Weighted clusters for the spin-1/2 J–Q model on the rhombus-decorated triangular lattice, Q = 5

Spins 1/2 sit on the infinite triangular lattice with every bond replaced by two paths of two bonds. Its 2D cell has seven sites (A, B1 to B6), and B1(1,−1) is B1 shifted by (1,−1) cells. Each cell's twelve bonds are equivalent, with J = 1: A–B1, A–B1(1,−1), A–B2, A–B2(0,−1), A–B3, A–B3(−1,0), A–B4, A–B4(−1,1), A–B5, A–B5(0,1), A–B6, A–B6(1,0).
H = Σ J Sᵢ·Sⱼ − Q Σ R counts each bond once, with Q = 5 and ħ = 1. Each cell has a term R on the rings A–B1(1,−1)–A(1,−1)–B4, A–B2–A(0,1)–B5(0,1) and A–B3–A(1,0)–B6(1,0). On a ring 1–2–3–4, R = Π₁₂Π₃₄ + Π₁₄Π₂₃, with the singlet projector Πᵢⱼ = 1/4 − Sᵢ·Sⱼ. Bound the ground-state energy per site, e.

Bounds are rounded outwards (lower ones down, upper ones up). Unless stated otherwise, gaps and percentages come from the printed numbers.

Let c be the mean of ⟨S·S⟩ over the bonds and r that of ⟨R⟩ over the rings. Then e = (12/7)c − (15/7)r. One bond has S·S = −3/4, 1/4 at total spin 0, 1, with levels −0.75, 0.25. R lies between 0 and 3/2. Term by term, e ≥ −(12/7) × 0.75 − (3/7) × 7.5 = −4.5000.

Any state bounds e from above. These repeat a unit along the given cell vectors, perhaps with commuting or disjoint gates on top, so that interval arithmetic can evaluate them on the infinite lattice.
optimized unit | repeated by | e ≤
seven unentangled spins | (1,0) (0,1) | −1.5 + 10⁻⁶
one 16-site, one 11-site and one 1-site cluster | (2,−2) (1,1) | −1.6780
one 16-site, one 11-site and one 1-site cluster joined by four 4-site gates | (2,−2) (1,1) | −1.7483

For Anderson's cluster bound, spread one cell's total couplings, 12 for c and −15 for r, over the matching terms in a cluster, to make an operator W. Averaged over its symmetry copies, ⟨W⟩ = 7e in the ground state, so e ≥ λ/7 for its lowest eigenvalue λ. The weights can be tuned, and other terms added with weights that cancel over equivalent places, since neither changes that average. These are six of 47 clusters tried with tuned weights, each the best trade-off of bound and simplicity in its size range, except III, picked as a weaker contrast:
I, a bond with four of its twelve neighbours: A, B1, B4(−1,1), A(−1,1), B1(1,−1), B4
II, a bond with six of its twelve neighbours: A, B1, B4(−1,1), A(−1,1), B2, B3(−1,0), B6, B5(0,1)
III, a square with four of its 20 neighbours and two further sites: A, B2, A(0,1), B5(0,1), B5, B2(0,1), B2(0,−1), B5(0,2), A(0,−1), A(0,2)
IV, a bond with eight of its twelve neighbours and one further site: A, B1, B4(−1,1), A(−1,1), B1(1,−1), B4, B2, B3(−1,0), B3, B2(0,−1), A(1,−1)
V, a bond with nine of its twelve neighbours and two further sites: A, B1, B4(−1,1), A(−1,1), B1(1,−1), B2, B3(−1,0), B3, B2(0,−1), B6, B5(0,1), A(−1,0), A(0,1)
VI, A with its twelve neighbours and three further sites: A, B1, B1(1,−1), B4(−1,1), B4, B2, B3(−1,0), B3, B2(0,−1), B5, B6(1,0), A(−1,1), B6, B5(0,1), A(−1,0), A(0,1)

The table has certified lower bounds on e, with the number of free weights in brackets. The gap is from a row's best bound to the best trial state's energy, relative to 1.4804, that state's depth below the infinite-temperature energy −15/56.
cluster | sites | bonds | equal weights | tuned weights | added pair terms | added four-site terms | gap | seconds
I | 6 | 6 | −3.7976 | −2.7146 (2) | −2.7146 (3) | −2.7008 (6) | 64% | 0.1
II | 8 | 8 | −3.6631 | −2.4008 (2) | −2.4008 (3) | −2.4008 (6) | 44% | 0.3
III | 10 | 12 | −2.9947 | −2.5952 (3) | −2.5908 (6) | −2.5896 (30) | 57% | 0.5
IV | 11 | 12 | −2.9470 | −2.0987 (4) | −2.0656 (9) | −2.0092 (55) | 18% | 2
V | 13 | 15 | −2.7259 | −1.9913 (10) | −1.9771 (34) | not run | 15% | 3
VI | 16 | 18 | −2.6702 | −1.8931 (6) | −1.8767 (28) | not run | 8.7% | 25
On VI, tuned weights close 84% of the gap from −2.6702 and added pair terms 1.8%. The 8 sites of II beat the 10 of III by 0.1888.

Number the sites of VI from 1 to 16. Each row's terms share its weight evenly.
for | terms | equal weight | mean in a ground state of that W | tuned weight
c | 1–2, 1–4 | 4/3 | −0.280 | 1.5
c | 1–3, 1–5 | 4/3 | −0.160 | 7.9
c | 1–6, 1–7, 1–13, 1–14 | 8/3 | −0.280 | 3
c | 1–8, 1–9, 1–10, 1–11 | 8/3 | −0.160 | 15.8
c | 2–12, 4–12 | 4/3 | −0.500 | −5.4
c | 6–16, 7–15, 13–15, 14–16 | 8/3 | −0.500 | −10.8
r | 12–2–1–4 | −5 | 0.995 | −5
r | 1–6–16–14, 15–7–1–13 | −10 | 0.995 | −10
Equal weights let c be −0.500 on 6–16 but −0.160 on the equivalent 1–8. Tuning gives these two terms the weights −2.7 and 4.0, and both means become −0.273 in a mixture of the tuned W's lowest states. For total Sᶻ = 3, 4, 5, 6, 7, W's lowest levels are −13.2552, −13.2552, −13.2552, −13.1744, −12.8389, and no other sector goes below the least of them. With these rounded weights, interval Cholesky factorization proves W ≥ −13.2552, so e ≥ −1.8936. The table's −1.8931 comes from a separate certificate, with the weights tuned to seven decimals.

That optimum still tells apart operators that the lattice makes equivalent. Added terms equalize the sets (a), (b) and (c) in turn, each the best of up to four tried, using seven of the 22 further free weights.
set | added terms | mean just before its turn | weight
(a) | S·S on 2–6, 2–7, 4–13, 4–14 | 0.227 | −5.65
(a) | S·S on 3–8, 3–9, 5–10, 5–11 | 0.250 | 4.45
(a) | S·S on 6–8, 7–9, 10–13, 11–14 | 0.238 | 1.2
(b) | S·S on 2–15, 2–16, 4–15, 4–16 | −0.221 | −0.02
(b) | S·S on 6–12, 7–12, 12–13, 12–14 | −0.238 | −0.01
(b) | S·S on 8–16, 9–15, 10–15, 11–16 | −0.177 | 0.03
(c) | S·S on 2–8, 2–9, 4–10, 4–11 | 0.238 | 0.31
(c) | S·S on 3–6, 3–7, 5–13, 5–14 | 0.240 | 0.55
(c) | S·S on 6–7, 13–14 | 0.235 | −2.99
(c) | S·S on 8–9, 10–11 | 0.250 | 2.13
The eight earlier weights are now 1.37, 7.98, 2.93, 15.87, −5.43, −10.72, −5.05, −9.95. With this rounding, W ≥ −13.1491, so e ≥ −1.8785, a gain of 0.0151. With unrounded weights, the three steps bring 73%, 3% and 24% of the gain. The table's −1.8767 comes from a separate certificate, with all 28 free weights tuned to seven decimals.

The best lower bound is the table's entry for VI with added pair terms, whose certificate isn't printed. So −1.8767 ≤ e ≤ −1.7483, which is 0.2483 to 0.3767 below the unentangled state's −1.5.
uncertified mean | optimum of cluster VI | best trial state | difference × coefficient in e
c | −0.2747 | −0.2763 | −0.0027
r | 0.6560 | 0.5949 | 0.1309
The last column adds up to 0.1282, which differs from cluster VI's gap of 0.1284 owing to rounding.

Retuning cluster V, without added terms, at other values of Q gives these bounds, beside its uncertified means:
Q | e ≥ | c | r
2 | −1.0967 | −0.30 | 0.69
3 | −1.3932 | −0.29 | 0.69
4 | −1.6917 | −0.29 | 0.70
6 | −2.2915 | −0.28 | 0.70
7 | −2.5923 | −0.28 | 0.70
9 | −3.1945 | −0.28 | 0.70
Used as a trial state at another Q, the original ground state has energy e + (−(3/7)r)(Q − 5), which can't be below that row's bound. Since e ≤ −1.7483, Q = 9 gives r ≤ (−3.1945 + 1.7483)/(−12/7) ≤ 0.844 and Q = 2 gives r ≥ (−1.0967 + 1.7483)/(9/7) ≥ 0.506.